Temple's bound by hand for the lowest S level of charges −3, −1, +13 with masses 4, 1, ∞

Particles 1, 2 and 3 have charges −3, −1, +13 and masses 4, 1, ∞, and move in continuous space. With ħ = 1,
H = p₁²/8 + p₂²/2 − 39/r₁ − 13/r₂ + 3/r₁₂,
where r₁ and r₂ are measured from particle 3.
The S sector has L = 0 and even parity. Its continuum starts at E∞ = −3042, the 1s energy of the pair (1, 3). Enclose its lowest level E₁ with a single exponential, relative to the binding energy B = E∞ − E₁.

Bounds are rounded outwards (lower ones down, upper ones up). Gaps and the final percentages come from the printed numbers.

The next level. Removing the positive term 3/r₁₂ lowers the first levels to −3126.5 (1s1s), −3063.125 (1s2s) and −3051.388… (1s3s). On 1s1s and 1s2s, r₁₂ has the matrix D ≈ [0.1159, −0.04287; −0.04287, 0.4617], and by Cauchy–Schwarz 1/r₁₂ is at least the operator that is D⁻¹ on them and 0 elsewhere (Bazley's projection). Adding 3D⁻¹ to their energies gives [−3099.695, 2.489; 2.489, −3056.396], with eigenvalues −3099.84 and −3056.25. 1s3s and the higher states stay put, so, rounding down, E₂ ≥ −3056.3. With no level in between, (H − E₁)(H + 3056.3) ≥ 0, which is Temple's E₁ ≥ ⟨H⟩ − σ²/(−3056.3 − ⟨H⟩) for a state with ⟨H⟩ < −3056.3 and variance σ².

An uncorrelated function. Take φ = exp(−156r₁ − 10r₂), with θᵢ the angle at particle i:
Hφ/φ = −3092 − 3/r₂ + 3/r₁₂.
Here ⟨1/r₂⟩ = 10 and ⟨1/r₁₂⟩ ≈ 9.9296, so ⟨H⟩ ≈ −3092.0000 − 30.0000 + 29.7888 = −3092.2112, which rounds up to −3092.21. Also ⟨1/r₁₂²⟩ ≈ 193.34, ⟨1/r₂²⟩ = 200 and ⟨1/(r₂r₁₂)⟩ ≈ 182.29. The covariances of 1/r₂ and 1/r₁₂ are
[100.0, 82.99; 82.99, 94.74].
Weighted by the coefficients in Hφ/φ, the diagonal gives 900.00 + 852.66 and the cross terms −1493.82, so σ² ≈ 258.8. Subtracting 258.8/35.91 gives −3099.42 ≤ E₁ ≤ −3092.21.

A correlated function. Take φ = exp(−156r₁ − 10.5r₂ + 0.25r₁₂):
Hφ/φ ≈ −3097.1641 − 2.5/r₂ + 2.6875/r₁₂ + 9.75 cos θ₁ + 2.625 cos θ₂.
Here ⟨1/r₂⟩ ≈ 10.2518, ⟨1/r₁₂⟩ ≈ 10.1726, ⟨cos θ₁⟩ ≈ 0.0668117 and ⟨cos θ₂⟩ ≈ 0.992631, so ⟨H⟩ ≈ −3097.1641 − 25.6295 + 27.3389 + 0.6514 + 2.6057 = −3092.1976, which rounds up to −3092.197. The covariances of 1/r₂, 1/r₁₂, cos θ₁ and cos θ₂ are
[105.21, 86.801, 0.55642, −0.21282; 86.801, 99.202, −0.013718, −0.20380; 0.55642, −0.013718, 0.33233, −0.0013064; −0.21282, −0.20380, −0.0013064, 0.0014010].
Weighted by the coefficients in Hφ/φ, the diagonal gives 657.6 + 716.5 + 31.6 + 0.010 and the cross terms −1194.4, so σ² ≈ 211.3. Subtracting 211.3/35.897 gives −3098.09 ≤ E₁ ≤ −3092.197.

For scale, a separate calculation with 111 Hylleraas terms gives −3092.2302 ≤ E₁ ≤ −3092.2285, whose upper end gives B ≈ 50.2. These are several choices of exp(−αr₁ − βr₂ + γr₁₂), some tuned on a coarse grid:
choice | α, β, γ | E₁ ≤ | σ² | E₁ ≥ | gap/B
hydrogenic | 156, 13, 0 | −3087.94 | 1405 | −3132.4 | 0.89
tuned for ⟨H⟩ at γ = 0 | 156, 10, 0 | −3092.21 | 258.8 | −3099.42 | 0.14
tuned for Temple at γ = 0 | 156, 10, 0 | −3092.21 | 258.8 | −3099.42 | 0.14
tuned for ⟨H⟩ | 156, 10, 0 | −3092.21 | 258.8 | −3099.42 | 0.14
tuned for Temple | 156, 10.5, 0.25 | −3092.197 | 211.3 | −3098.09 | 0.12
exact cusps | 156, 13, 2.4 | −3091.40 | 2898 | −3174.0 | 1.6

One more term, ψ = (1 + t f) exp(−156r₁ − 10.5r₂ + 0.25r₁₂), with t chosen for the lower bound:
f | t | E₁ ≤ | σ² | E₁ ≥ | gap/B
r₁₂² | −0.38 | −3092.16 | 203 | −3097.83 | 0.11
r₁r₂ cos θ₃ | 1 | −3092.20 | 196 | −3097.66 | 0.11
r₂² | 6.3 | −3090.96 | 215 | −3097.17 | 0.12
The table leaves out f = r₁₂, (r₁ − r₂)², r₁r₂, r₁, r₂ and (r₁₂ − r₂), each of which removes under 3% of the lower bound's error. For f = r₂², in Lehmann's form, E₁ ≥ −3056.3 + ‖(H + 3056.3)ψ‖²/⟨ψ|H + 3056.3|ψ⟩ ≈ −3056.3 − (1500 + 75.75t + 1.614t²)/(35.90 + 2.110t + 0.01906t²), which at t = 6.3 is at least −3097.17.

Measured from −3092.2285, that function's upper bound is 2.5% of B higher and its lower bound 9.8% lower, against 68% without repulsion. Bazley's small matrix itself gives E₁ ≥ −3099.9, which is 15% lower.